Band bottom of a tetragonal array of quantum dots with space group P4/mmm

A particle in the infinite continuum has H = −∇²/(4π²) + V. The cell is spanned by perpendicular vectors of lengths 1, 1 and 0.8. With centres in fractional coordinates, V = −1 in a ball of radius 0.24 centred at (1/2, 1/2, 1/2); and V = 0 elsewhere. Bound its least energy E₀.

Bounds are rounded outwards (lower ones down, upper ones up), and each term in a sum's upper bound is rounded up. Percentage widths come from the printed numbers.

The balls fill f = (4π/3)×0.24³/0.8 ≈ 0.072382 of the cell. So ⟨V⟩ ≈ −0.072382, its variance is σ² ≈ 0.06714, and −1 ≤ E₀ ≤ −0.0723. Wave vectors are listed in the reciprocal basis, so exp(2πi G·r) is periodic for integers G = (h, j, l), and |G|² = h² + j² + 1.5625l². The ground state is periodic, and every wave but the constant has kinetic energy t = |G|² ≥ 1. Temple's bound is ⟨V⟩ − σ²/(1 − 1 − ⟨V⟩) ≥ −1.000, no better than min V. Capping all those t at 1 lowers H to 1 + V minus the projector on the constant. So E is a lower bound if 1 + V − E is positive, with harmonic mean at least 1. At E = −0.2691 that mean is 1/(0.072382/0.2691 + 0.927618/1.2691) ≈ 1.00010.

The Fourier coefficients are V(G) = V f F S, where F = 3(sin x − x cos x)/x³ at x = 2π|G| × radius, and S is the mean of exp(−2πi G·r) over the centres. Let w sum |V(G)|² over a set of equivalent G, so that by Parseval the w total σ². Off the constant, H ≥ t − 1, so by the Schur complement any E below 0 with Σ w/(t − 1 − E) ≤ ⟨V⟩ − E is a lower bound. Try E = −0.1747, with F and w calculated from unrounded values:

G | count | t | x | F | S | w | w/(t − 0.8253) ≤
(1, 0, 0) | 4 | 1 | 1.51 | 0.790 | −1 | 0.01309 | 0.07493
(0, 0, 1) | 2 | 1.5625 | 1.88 | 0.687 | −1 | 0.004944 | 0.00671
(1, 1, 0) | 4 | 2 | 2.13 | 0.613 | 1 | 0.007879 | 0.00671
(1, 0, 1) | 8 | 2.5625 | 2.41 | 0.526 | 1 | 0.01161 | 0.00669
(1, 1, 1) | 8 | 3.5625 | 2.85 | 0.392 | −1 | 0.006446 | 0.00236
(2, 0, 0) | 4 | 4 | 3.02 | 0.341 | 1 | 0.00244 | 0.00077
(2, 1, 0) | 8 | 5 | 3.37 | 0.239 | −1 | 0.00239 | 0.00058
(2, 0, 1) | 8 | 5.5625 | 3.56 | 0.190 | −1 | 0.0015157 | 0.00032

The remaining 0.01683, or 25% of σ², has t ≥ 6.25 and adds at most 0.00311. The total, 0.10218, is under ⟨V⟩ − E ≥ 0.10231, so E₀ ≥ −0.1747, which beats −0.2691.

In real space, cut out a ball of radius 0.4 around each dot, with a free (Neumann) wall, which can only lower the energy. These don't overlap, and H ≥ 0 between them. At E = −0.2637 the radial solution sin(qr)/r has q ≈ 5.391, no node, and u′/u ≈ −2.63 at r = 0.24. The outer solution, with decay rate 3.227 and no slope at the wall, has the lower value −2.64 there. Joined, they make a positive u with Hu ≥ Eu, so E₀ ≥ −0.2637, which is no better than −0.1747.

Now keep all waves below t = Λ, and write [g] for a function's matrix in them. Schur's bound subtracts ([V²] − [V]²)/(Λ − 1 − E) from [V]. Capping the kinetic energy at Λ replaces [V] by [1/(Λ + V − E)]⁻¹ − Λ + E, since a positive g is at least [1/g]⁻¹. Either way, E is a lower bound if t plus that matrix has no eigenvalue below E.

waves | Λ | Ritz (upper) | Schur | capped | width/(⟨V⟩ − E₀) | time
1 | 1 | −0.07 | −0.30 | −0.27 | 461% | 3 ms
19 | 3.56 | −0.106 | −0.131 | −0.126 | 46% | 3 ms
47 | 6.25 | −0.1141 | −0.1204 | −0.1198 | 13% | 6 ms
153 | 13 | −0.1150 | −0.1173 | −0.1172 | 5.1% | 34 ms
395 | 24.25 | −0.11569 | −0.11639 | −0.11637 | 1.6% | 0.2 s
1011 | 45 | −0.11581 | −0.11609 | −0.11608 | 0.62% | 2.2 s

So −0.11608 ≤ E₀ ≤ −0.11581. The table's percentages take ⟨V⟩ − E₀ as 0.043428. From 153 waves on, the width falls about as Λ^−1.7. The Ritz state has kinetic energy 0.063, and 18% of its weight in the balls, which fill 7.2%.

Second-order perturbation theory has Σw/t ≈ 0.01309 + 0.00316 + 0.00394 + 0.00453 + 0.00181 + 0.00061 + 0.00048 + 0.00027, plus at most 0.00270. Its energy, in [−0.1030, −0.1002], is provably too high.

At other strengths:

V scaled by | ⟨V⟩ | capped, one wave | E₀ from 395 waves
−1 | 0.0724 | 0.0368 | [0.05144, 0.05169]
0.25 | −0.0181 | −0.0234 | [−0.02009, −0.02005]
1 | −0.0724 | −0.2691 | [−0.11637, −0.11569]
4 | −0.2895 | −3.0936 | [−1.743, −1.721]